Weighted clusters for the spin-1/2 Heisenberg model on the kagome lattice with centred hexagons, J = (−1, 0.5)

Spins 1/2 sit on the infinite kagome lattice with centred hexagons. Its 2D cell has four sites (A1 to A3, B), and A2(0,1) is A2 shifted by (0,1) cells. Each cell's twelve bonds form two symmetry classes:
class 1, J₁ = −1: A1–A2, A1–A2(0,1), A1–A3, A1–A3(−1,1), A2–A3, A2–A3(−1,0) (making a connected net)
class 2, J₂ = 0.5: A1–B, A1–B(−1,0), A2–B(−1,0), A2–B(0,−1), A3–B, A3–B(0,−1) (spokes, making a connected net)
H = Σ J Sᵢ·Sⱼ counts each bond once, with ħ = 1. Bound the ground-state energy per site, e.

Bounds are rounded outwards (lower ones down, upper ones up), and a tiny safety margin can shift even round values. Gaps and percentages come from the printed numbers.

Let c₁, c₂ be the means of ⟨S·S⟩ over each class. Then e = −1.5 c₁ + 0.75 c₂. Adding angular momenta shows −c₁ ≥ −1/4 on a bond and 6c₂ ≥ −2 on a six-arm star (B, A1, A3, A1(1,0), A2(1,0), A2(0,1), A3(0,1)). Multiplying by 1.5 and 0.125 and summing gives e ≥ −0.6250.

Any state bounds e from above. These repeat a unit along the given cell vectors, perhaps with commuting or disjoint gates on top, so that interval arithmetic can evaluate them on the infinite lattice.
optimized unit | repeated by | e ≤
four unentangled spins | (1,0) (0,1) | −0.5625 + 10⁻⁶
four spins with 12 commuting gates exp(−iθSᶻSᶻ), one a bond, in local axes | (1,0) (0,1) | −0.5969
one 16-site cluster | (2,0) (0,2) | −0.5883
one 16-site cluster joined by three 4-site gates | (2,0) (0,2) | −0.6001

For Anderson's cluster bound, spread one cell's total couplings, −6 for c₁ and 3 for c₂, over the matching terms in a cluster, to make an operator W. Averaged over its symmetry copies, ⟨W⟩ = 4e in the ground state, so e ≥ λ/4 for its lowest eigenvalue λ. The weights can be tuned, and other terms added with weights that cancel over equivalent places, since neither changes that average. These are six of 48 clusters tried with tuned weights, each the best trade-off of bound and simplicity in its size range, except V, picked as a weaker contrast:
I, B with four of its six neighbours: B, A2(1,0), A3(0,1), A3, A2(0,1)
II, a triangle with five of its nine neighbours: A1, A3, B, A2, A2(1,0), A2(0,1), A1(1,0), A3(0,1)
III, a triangle with seven of its nine neighbours and one further site: A1, A3, B, A2, A1(1,0), A3(0,1), A2(1,1), A2(1,0), A2(0,1), A1(1,−1), A3(−1,1)
IV, B with its six neighbours and six further sites: B, A1, A3, A1(1,0), A2(1,0), A2(0,1), A3(0,1), A2, A1(0,1), A3(1,0), A1(1,−1), A2(1,1), A3(−1,1)
V, A1 with its six neighbours and six further sites: A1, B, B(−1,0), A1(1,0), A1(−1,0), A2, A3, A2(0,1), A3(−1,1), A2(1,0), A3(−1,0), A3(0,1), A2(−1,1)
VI, a triangle with seven of its nine neighbours and five further sites: A1, A3, B, A2, A1(1,0), A3(0,1), A2(1,1), A2(1,0), A2(0,1), A1(1,−1), A3(−1,1), B(1,−1), B(−1,1), A1(0,1), A3(1,0)

The table has certified lower bounds on e, with the number of free weights in brackets. The gap is from a row's best bound to the best trial state's energy, relative to that energy's magnitude, 0.6001.
cluster | sites | bonds by class | equal weights | tuned weights | added pair terms | added four-site terms | gap | seconds
I | 5 | 2+4 | −0.6563 | none free | none free | none free | 9.4% | <0.1
II | 8 | 8+6 | −0.6223 | −0.6183 (6) | −0.6183 (9) | −0.6183 (52) | 3.0% | 0.3
III | 11 | 14+6 | −0.6178 | −0.6119 (9) | −0.6119 (22) | not run | 2.0% | 0.2
IV | 13 | 18+6 | −0.6163 | −0.6103 (1) | −0.6103 (2) | −0.6103 (5) | 1.7% | 1
V | 13 | 14+12 | −0.6187 | −0.6133 (6) | −0.6110 (12) | not run | 1.8% | 1
VI | 15 | 18+12 | −0.6326 | −0.6101 (7) | −0.6076 (20) | not run | 1.2% | 13
On VI, tuned weights close 69% of the gap from −0.6326 and added pair terms 7.7%.

Number the sites of IV from 1 to 13. Each row's terms share its weight evenly.
for | terms | equal weight | mean in a ground state of that W | tuned weight
c₁ | 2–3, 2–6, 3–5, 4–5, 4–7, 6–7 | −2 | 0.250 | 3
c₁ | 2–8, 2–13, 3–8, 3–11, 4–10, 4–12, 5–10, 5–11, 6–9, 6–13, 7–9, 7–12 | −4 | 0.244 | −9
c₂ | 1–2, 1–3, 1–4, 1–5, 1–6, 1–7 | 3 | −0.330 | 3
Equal weights let c₁ be 0.244 on 2–8 but 0.250 on the equivalent 2–3. Tuning gives these two terms the weights −0.75 and 0.50, and both means become 0.245 in a mixture of the tuned W's lowest states. For total Sᶻ = 7/2, 9/2, 11/2, 13/2, W's lowest levels are −2.4412, −2.4412, −2.4412, −0.7500, and no other sector goes below the least of them. With these rounded weights, interval Cholesky factorization proves W ≥ −2.4413, so e ≥ −0.6104. The table's −0.6103 comes from a separate certificate, with the weights tuned to seven decimals.

The best lower bound is the table's entry for VI with added pair terms, whose certificate isn't printed. So −0.6076 ≤ e ≤ −0.6001, which is 0.0376 to 0.0451 below the unentangled state's −0.5625. Quantum Monte Carlo on 896 sites at temperature 1/40 gives an uncertified −0.6031 ± 0.0001, 60% of the way from the lower bound to the upper.
uncertified mean | optimum of cluster VI | best trial state | difference × coefficient in e
c₁ | 0.2454 | 0.2424 | 0.0045
c₂ | −0.3192 | −0.3155 | 0.0028
The last column adds up to 0.0073, which differs from cluster VI's gap of 0.0075 owing to rounding.

Retuning cluster IV, without added terms, at other values of J₂ gives these bounds, beside its uncertified means:
J₂ | e ≥ | c₁ | c₂
−0.1 | −0.4126 | 0.25 | 0.25
0.1 | −0.4200 | 0.25 | −0.31
0.3 | −0.5140 | 0.25 | −0.32
0.7 | −0.7076 | 0.24 | −0.33
0.9 | −0.8054 | 0.24 | −0.33
1.3 | −1.0018 | 0.24 | −0.33
Used as a trial state at another J₂, the original ground state has energy e + (1.5 c₂)(J₂ − 0.5), which can't be below that row's bound. Since e ≤ −0.6001, J₂ = 1.3 gives c₂ ≥ (−1.0018 + 0.6001)/1.2 ≥ −0.335 and J₂ = 0.1 gives c₂ ≤ (−0.4200 + 0.6001)/(−0.6) ≤ −0.300.